TE gap above band 3 of a hexagonal photonic crystal of round holes, with plane group p31m

Light in the plane of an infinite crystal obeys −∇·(∇H/ε) = (2πν)² H, for the field perpendicular to the plane, where ν is 1 over the vacuum wavelength. The cell is spanned by two unit vectors 120° apart. With centres in fractional coordinates, ε = 1 in discs of radius 0.14 centred at (0, 2/3), (1/3, 1/3) and (2/3, 0); ε = 1 in discs of radius 0.07 centred at (1/3, 2/3) and (2/3, 1/3); and ε = 16 elsewhere. Bound max ν₃(k) and min ν₄(k) over the Brillouin zone.

Bounds, including that on |k|, are rounded outwards (lower ones down, upper ones up). So are the percentages that bound gap/midgap, which come from the printed bounds on ν.

Wave vectors are listed in the reciprocal basis, so exp(2πi G·r) is periodic for integers G = (h, j), and |G|² = (4/3)[h² + hj + j²]. The discs fill f = 3×π×0.14²/(√3/2) ≈ 0.2133 and 2×π×0.07²/(√3/2) ≈ 0.03555 of the cell. So 1/ε has mean 0.2958 and Fourier coefficients (15/16) × Σ f F S, where F = 2J₁(x)/x at x = 2π|G| × radius, and S is the mean of exp(−2πi G·r) over the centres. These are the first few, with each entry calculated from unrounded values:

G | G² | x | F | S | coefficient
(1, 0) | 4/3 | 1.02, 0.51 | 0.876, 0.968 | 0, −0.5 | −0.0161
(1, 1) | 4 | 1.76, 0.88 | 0.660, 0.906 | −0.5 + 0.866i, 1 | −0.0358 + 0.1143i
(2, 0) | 16/3 | 2.03, 1.02 | 0.566, 0.876 | 0, −0.5 | −0.0146
(2, 1) | 28/3 | 2.69, 1.34 | 0.332, 0.791 | 0, −0.5 | −0.0132
(3, 0) | 12 | 3.05, 1.52 | 0.211, 0.737 | 1, 1 | 0.0667
(2, 2) | 16 | 3.52, 1.76 | 0.074, 0.660 | −0.5 − 0.866i, 1 | 0.0146 − 0.0128i
(3, 1) | 52/3 | 3.66, 1.83 | 0.038, 0.636 | 0, −0.5 | −0.0106

Write [g] for a function's matrix in the kept plane waves. Ritz's method, with [1/ε], gives upper bounds. By Cauchy–Schwarz, multiplication by a positive g is at least the operator that is [1/g]⁻¹ on those waves and 0 on the rest. Apply that to g = 1/ε − 1/c, with a constant c > 16. The omitted waves then decouple and see ε = c. So replacing [1/ε] by 1/c + [1/g]⁻¹ gives lower bounds, so long as each omitted wave has |k + G|² ≥ cν².

Symmetry and time reversal leave 1/12 of the zone, a triangle with corners Γ = (0, 0), M = (1/2, 0) and K = (1/3, 1/3). There |k| ≤ 0.667, so c = (least omitted |G| − 0.667)²/0.44², rounded down, serves up to ν = 0.44. The usual inverse rule, [ε]⁻¹, is the limit c → ∞, which has no such guarantee. Where a coarse search puts the edges:

waves | next G² | c | ν₃ at Γ | ν₄ at M | ν₄ by the inverse rule | time
19 | 28/3 | 29.4 | [0.298, 0.460] | [0.300, 0.575] | 0.336 | 11 ms
61 | 76/3 | 98.4 | [0.308, 0.354] | [0.347, 0.431] | 0.351 | 16 ms
199 | 76 | 334 | [0.311, 0.327] | [0.352, 0.384] | 0.353 | 0.2 s
595 | 676/3 | 1062 | [0.3124, 0.3209] | [0.354, 0.373] | 0.354 | 2.4 s

With 595 waves, the symmetry points and corners have:

k | vacuum ν² | ν₃ | ν₄
Γ | 0, 4/3 (×6) | [0.312, 0.321] | [0.378, 0.395]
M | 1/3 (×2), 1 (×2) | [0.273, 0.282] | [0.354, 0.373]
K | 4/9 (×3), 16/9 (×3) | [0.207, 0.217] | [0.415, 0.433]

The quadratic form is convex in k. So on a triangle, the top Ritz value in the centre's three lowest states is greatest at a corner, and bounds ν₃ from above. Five triangles give ν₃ ≤ 0.334:

corners | its ν there
Γ, (1/8, 0), (1/12, 1/12) | 0.334, 0.315, 0.312
(1/12, 1/12), (1/4, 0), (1/6, 1/6) | 0.313, 0.308, 0.283
(1/8, 0), (1/4, 0), (1/12, 1/12) | 0.315, 0.304, 0.312
(1/6, 1/6), M, K | 0.292, 0.315, 0.241
(1/4, 0), M, (1/6, 1/6) | 0.306, 0.305, 0.295

For ν₄, take the lower-bound form, replace it by its tangent in k at the centre, and add a large penalty, of rank three, on its own three lowest states there. The least eigenvalue is then at most ν₄², and concave in k, so it's least at a corner. Five triangles give ν₄ ≥ 0.344:

corners | its ν there
Γ, (1/4, 0), (1/6, 1/6) | 0.351, 0.356, 0.373
(1/6, 1/6), (1/3, 1/12), K | 0.376, 0.356, 0.404
(1/4, 0), M, (1/6, 1/6) | 0.356, 0.344, 0.372
(1/3, 1/12), (5/12, 1/6), K | 0.354, 0.376, 0.409
(1/3, 1/12), M, (5/12, 1/6) | 0.361, 0.346, 0.372

Now bisect the worst cell repeatedly, each half keeping its parent's bound if that is better.

triangles | max ν₃ ≤ | min ν₄ ≥ | gap/midgap ≥ | time
1 + 1 | 0.410 | 0.280 | not proved | 1.4 s
5 + 5 | 0.334 | 0.344 | 2.9% | 9.1 s
20 + 20 | 0.321 | 0.353 | 9.4% | 38 s

So 0.321 < ν < 0.353 has no TE mode. Conversely ν₃ ≥ 0.3124 at Γ and ν₄ ≤ 0.373 at M, which encloses both edges and limits the ratio to 17.7%. Before rounding, the cutoff's uncertainty in those two levels makes up nearly all of the enclosures' combined width. Those two Ritz states hold 95% and 86% of their electric energy where ε = 16.

TM modes fill this gap: band 4 runs from below 0.299 at M to above 0.362 at K and band 5 runs from below 0.322 at Γ to above 0.398 at M.

With 301 waves and other sizes:

radius | max ν₃ | min ν₄
0.125, 0.055 | [0.302, 0.313] | [0.328, 0.351]
0.135, 0.065 | [0.308, 0.320] | [0.344, 0.371]
0.145, 0.075 | [0.316, 0.329] | [0.362, 0.392]
0.155, 0.085 | [0.325, 0.343] | [0.383, 0.416]

Raising ε anywhere lowers every frequency, so 0.329 < ν < 0.344 stays free of TE modes even if each radius errs independently by up to 0.005.